Closed-walk bounds for the Γ-matrix Kitaev model on the bilayer prismatic pentagonal lattice, K = (1, 1, 1, 1, 1)

Spins 3/2, each with five anticommuting Hermitian matrices Γ that square to 1, sit on the infinite bilayer prismatic pentagonal lattice. Its 2D cell has six sites (A1, A2, B1 to B4), and B3(−1,0) is B3 shifted by (−1,0) cells. Each cell's 13 bonds form five symmetry classes:
class 1, K₁ = 1: B1–B3, B1–B3(−1,0), B2–B4, B2–B4(−1,0) (in a layer, making chains)
class 2, K₂ = 1: A1–B2, A1–B4(0,−1), A2–B1, A2–B3(0,−1) (in a layer, making three-site paths)
class 3, K₃ = 1: A1–A1(1,0), A2–A2(1,0) (in a layer, making chains)
class 4, K₄ = 1: B1–B2, B3–B4 (rungs, making dimers)
class 5, K₅ = 1: A1–A2 (rungs, making dimers)
A site uses a different Γ for each of its bonds in H = Σ K ΓᵢΓⱼ. Bound the ground-state energy per site, e, without assuming a flux sector.

Bounds are rounded outwards (lower ones down, upper ones up), and any percentage after “over” down. Gaps come from the printed bounds.

Kitaev's mapping turns H into free Majorana fermions with conserved bond signs uᵢⱼ = −uⱼᵢ = ±1. For the best signs, e = −⟨|ε|⟩/2, averaged over the eigenvalues ε of Mᵢⱼ = iKuᵢⱼ. Row sums show |ε| ≤ 5. The moments μₙ = ⟨εⁿ⟩ count closed walks, and odd loops cancel against their reverses. Let w₁, w₂, w₃ be the mean product of iu around these loops, from −1 (π flux) to 1:
w₁: A1–A2–B1–B2, two squares a cell
w₂: B1–B2–B4–B3, two squares a cell
w₃: A1–A2–A2(1,0)–A1(1,0), one square a cell
With ΣK² = 5 at A1 and 4 at B1,
  μ₂ = 13/3
  μ₄ = 101/3 + (8/3)w₁ + (8/3)w₂ + (4/3)w₃
  μ₆ = 943/3 + 56w₁ + 48w₂ + 32w₃ + 24v
where −1 ≤ v ≤ 1 averages the twelve further loops a cell that 6 steps can trace.

Cauchy–Schwarz gives e ≥ −√μ₂/2 ≥ −1.0409. An even polynomial that touches t = |ε| from above at 3/2 and 3 uses more:
  8019 + 6075t² − 432t⁴ + 16t⁶ − 13122t = (2t − 3)²(t − 3)²(99 + 36t + 4t²) ≥ 0.
Averaging gives 13122⟨|ε|⟩ ≤ 74488/3 − 256w₁ − 384w₂ − 64w₃ + 384v, which is at most 77752/3, at w₁ = −1, w₂ = −1, w₃ = −1 and v = 1. So e ≥ −19438/19683 > −0.9876.

For a trial sector, take u = 1 along each bond as listed, but −1 on B1–B3(−1,0), B2–B4, A2–A2(1,0), A2(0,1)–B1(0,1), A1(0,1)–A1(1,1) and B1(0,1)–B2(0,1), repeated by (1,0) and (1,−2). Then w₁ = −1, w₂ = −1 and w₃ = −1, and this sector has μ₄ = 27 and μ₆ = 607/3. Hölder's inequality gives e ≤ −√(μ₂³/μ₄)/2 ≤ −0.8680, and polynomials under |ε| of degree 8 and 60 give −0.9675 and −0.9838. An uncertified band sum is −0.9839.

Any even polynomial above |ε| on [0, 5] bounds e from below once every loop is given its worst flux. A linear program picks one of each degree, and Sturm's theorem checks it. The last two columns describe the uncertified optimum, and like the gap they use the loop relations.
degree | loop types | e ≥ | with loop relations | relative gap to −0.9838 | touches at t | w₁, w₂, w₃
2 | 0 | −1.0409 | −1.0409 | 5.8% | 2.1 | –
4 | 3 | −1.0204 | −1.0204 | 3.7% | 2.0, 5.0 | −1, −1, −1
6 | 8 | −0.9871 | −0.9871 | 0.34% | 1.5, 2.9 | −1, −1, −1
8 | 21 | −0.9865 | −0.9865 | 0.27% | 1.5, 2.8, 5.0 | −1, −1, −1
10 | 98 | −0.9865 | −0.9844 | 0.061% | 1.3, 2.2, 3.0 | −1, −1, −1
The 1866 loop relations at degree 10 are among the linear inequalities that follow when two loops' signs fix that of a third.

The best lower bound is the table's entry for degree 10 with loop relations, from a separate polynomial that isn't printed. So −0.9844 ≤ e ≤ −0.9838. At degree 10 with the loop relations, w₁ ≥ −0.95 would force e ≥ −0.9835, so over 97% of those squares have π flux; and w₂ ≥ −0.96 would force e ≥ −0.9836, so over 98% of those squares have π flux; and w₃ ≥ −0.92 would force e ≥ −0.9837, so over 96% of those squares have π flux.